Order of two Bloch levels at Γ in an orthorhombic lattice with space group Pcc2

A particle in the infinite continuum has H = −∇² + V, with

V = 0.4 C₁ + 0.4 C₂ − 0.4 C₃ + 0.2 C₄
C₁ = cos y
C₂ = cos x cos y
C₃ = sin x sin y sin z
C₄ = sin 2z

The coordinates are the phases bᵢ·r of the cell's reciprocal basis, so ∇² = ∂x² + 0.75∂y² + 1.25∂z², with energies in units of ħ²b₁²/2m. Reciprocal vectors G = (h, j, l) have integer entries, and |G|² = h² + 0.75j² + 1.25l².

At Bloch vector k = (0, 0, 0), sector A is even under (x, y, z) → (−x, y, z + π) and (−x, −y, z). Sector B is even under (−x, y, z + π), and odd under (x, −y, z + π). Bound their lowest levels, E_A and E_B, and Δ = E_B − E_A.

Bounds and percentage ranges are rounded outwards (lower limits down, upper ones up). Percentages and bounds on Δ come from the printed numbers.

Term by term V ≥ −(0.4×1 + 0.4×1 + 0.4×1 + 0.2×1) = −1.4, and subdividing the cell proves V ≥ v = −1.01.

Sector A has symmetrized waves of kinetic energy 0, 0.75, 1, …, of which ten are needed.

function | kinetic energy t | mean square
f₁ = 1 | 0 | 1
f₂ = cos y | 0.75 | 1/2
f₃ = cos x | 1 | 1/2
f₄ = cos x cos y | 1.75 | 1/4
f₅ = sin x sin y sin z | 3 | 1/8
f₆ = cos 2y | 3 | 1/2
f₇ = cos x cos 2y | 4 | 1/4
f₈ = sin 2z | 5 | 1/2
f₉ = sin x sin 2y sin z | 5.25 | 1/8
f₁₀ = cos y sin 2z | 5.75 | 1/4

C₁f₁ = f₂
C₂f₁ = f₄
C₃f₁ = f₅
C₄f₁ = f₈
Vf₁ = 0.4 f₂ + 0.4 f₄ − 0.4 f₅ + 0.2 f₈
C₁f₂ = (1/2) f₁ + (1/2) f₆
C₂f₂ = (1/2) f₃ + (1/2) f₇
C₃f₂ = (1/2) f₉
C₄f₂ = f₁₀
Vf₂ = 0.2 f₁ + 0.2 f₃ + 0.2 f₆ + 0.2 f₇ − 0.2 f₉ + 0.2 f₁₀

So f₁ has energy θ = 0, and squared couplings (after normalization) w₂ = 0.4²/2 = 0.08, w₄ = 0.4²/4 = 0.04, w₅ = 0.4²/8 = 0.02 and w₈ = 0.2²/2 = 0.02. Orthogonal to f₁ and f₂, H ≥ t + v ≥ 1 − 1.01 = −0.01. So E = −0.179 is a lower bound if the Schur complement of H − E on f₁ and f₂ is nonnegative. Each other function lowers that by at most the product of its couplings over t + v − E, which leaves [[a, b], [b, c]], with
a = 0.179 − 0.04/0.919 − 0.02/2.169 − 0.02/4.169 ≥ 0.1214
c = 0.4645 − 0.02/0.169 − 0.02/2.169 − 0.01/3.169 − 0.005/4.419 − 0.01/4.919 ≥ 0.3306
b = 0.2
As a > 0 and ac ≥ b², E_A ≥ −0.179. From above, f₁ + u f₂ has energy (0.4 u + 0.375 u²)/(1 + 0.5 u²), and u = −0.47 gives E_A ≤ −0.094.

Sector B starts at t = 0.75, 1.75, 2.25, …, of which twelve are needed.

function | t | mean square
g₁ = sin y | 0.75 | 1/2
g₂ = cos x sin y | 1.75 | 1/4
g₃ = sin x sin z | 2.25 | 1/4
g₄ = sin x cos y sin z | 3 | 1/8
g₅ = sin 2y | 3 | 1/2
g₆ = cos x sin 2y | 4 | 1/4
g₇ = sin x cos 2y sin z | 5.25 | 1/8
g₈ = sin y sin 2z | 5.75 | 1/4
g₉ = sin 3y | 6.75 | 1/2
g₁₀ = cos x sin 3y | 7.75 | 1/4
g₁₁ = sin 2y sin 2z | 8 | 1/4
g₁₂ = sin x cos 3y sin z | 9 | 1/8

C₁g₁ = (1/2) g₅
C₂g₁ = (1/2) g₆
C₃g₁ = (1/2) g₃ − (1/2) g₇
C₄g₁ = g₈
Vg₁ = −0.2 g₃ + 0.2 g₅ + 0.2 g₆ + 0.2 g₇ + 0.2 g₈
C₁g₅ = (1/2) g₁ + (1/2) g₉
C₂g₅ = (1/2) g₂ + (1/2) g₁₀
C₃g₅ = (1/2) g₄ − (1/2) g₁₂
C₄g₅ = g₁₁
Vg₅ = 0.2 g₁ + 0.2 g₂ − 0.2 g₄ + 0.2 g₉ + 0.2 g₁₀ + 0.2 g₁₁ + 0.2 g₁₂

Here θ = 0.75, and w₃ = 0.2²/2 = 0.02, w₅ = 0.2² = 0.04, w₆ = 0.2²/2 = 0.02, w₇ = 0.2²/4 = 0.01 and w₈ = 0.2²/2 = 0.02. Keeping g₁ and g₅, with E = 0.6778 below 1.75 − 1.01:
a = 0.0722 − 0.02/0.5622 − 0.02/2.3122 − 0.01/3.5622 − 0.02/4.0622 ≥ 0.02024
c = 2.3222 − 0.02/0.0622 − 0.01/1.3122 − 0.04/5.0622 − 0.02/6.0622 − 0.02/6.3122 − 0.01/7.3122 ≥ 1.97729
b = 0.2
As a > 0 and ac ≥ b², E_B ≥ 0.6778. From above, g₁ + u g₅ has energy (0.75 + 0.4 u + 3 u²)/(1 + u²), and u = −0.088 gives E_B ≤ 0.7324.

So far 0.7718 ≤ Δ ≤ 0.9114, which already puts A lower. Now let P project on a sector's n functions of least kinetic energy, listed above or not. Ritz's upper bound ignores the rest. Schur's lower bound keeps the couplings to them, but lowers V to −1.01 among them. Aronszajn's lowers W = V + 1.01 ≥ 0 to WP(PWP)⁻¹PW, and also bounds the second level, which Temple's inequality needs.

sector | n | Ritz (upper) | Schur | Aronszajn | Temple | (upper − best lower)/splitting | time
A | 1 | 0.00 | −0.46 | −0.40 | no bound | 48% | 4 ms
A | 3 | −0.098 | −0.165 | −0.156 | −0.218 | 6.9% | 4 ms
A | 7 | −0.1293 | −0.1362 | −0.1361 | −0.1630 | 0.81% | 4 ms
A | 16 | −0.13479 | −0.13502 | −0.13501 | −0.13645 | 0.026% | 5 ms
A | 36 | −0.1349844 | −0.1349907 | −0.1349907 | −0.1350770 | 0.00075% | 7 ms
B | 1 | 0.750 | 0.668 | 0.674 | no bound | 9.0% | 4 ms
B | 4 | 0.737 | 0.688 | 0.691 | 0.639 | 5.5% | 4 ms
B | 9 | 0.7124 | 0.7045 | 0.7046 | 0.6813 | 0.93% | 5 ms
B | 20 | 0.70626 | 0.70606 | 0.70606 | 0.70489 | 0.024% | 6 ms
B | 46 | 0.706102 | 0.706084 | 0.706084 | 0.705919 | 0.0021% | 10 ms

Hence 0.8410684 ≤ Δ ≤ 0.8410927, and A is lower. Among all the levels at this k (uncertified), E_A is band 1 and E_B is band 3.

First-order perturbation theory gives Δ = 0.75. Second order gives 0 − 0.08/0.75 − 0.04/1.75 − 0.02/3 − 0.02/5 ≈ −0.14019 for A, which is provably too low, by about 0.62% of |Δ|. For B it gives 0.75 − 0.02/1.5 − 0.04/2.25 − 0.02/3.25 − 0.01/4.5 − 0.02/5 ≈ 0.70651, which is provably too high, by 0.048% to 0.051% of |Δ|.

Against E_A ≈ −0.13499, at n = 7 the Ritz value, −0.12935, is 0.00564 too high and the Schur bound, −0.13620, is 0.00121 too low. The omitted part of the state has mean kinetic energy 4.9 and mean potential −0.2 (uncertified), where the bound assumes −1.01. Giving every omitted function the least of their kinetic energies, 4, makes the Schur bound −0.13811, which multiplies its error by 2.6. Using the floor −1.4 instead makes the Schur bound −0.13696, which multiplies its error by 1.6.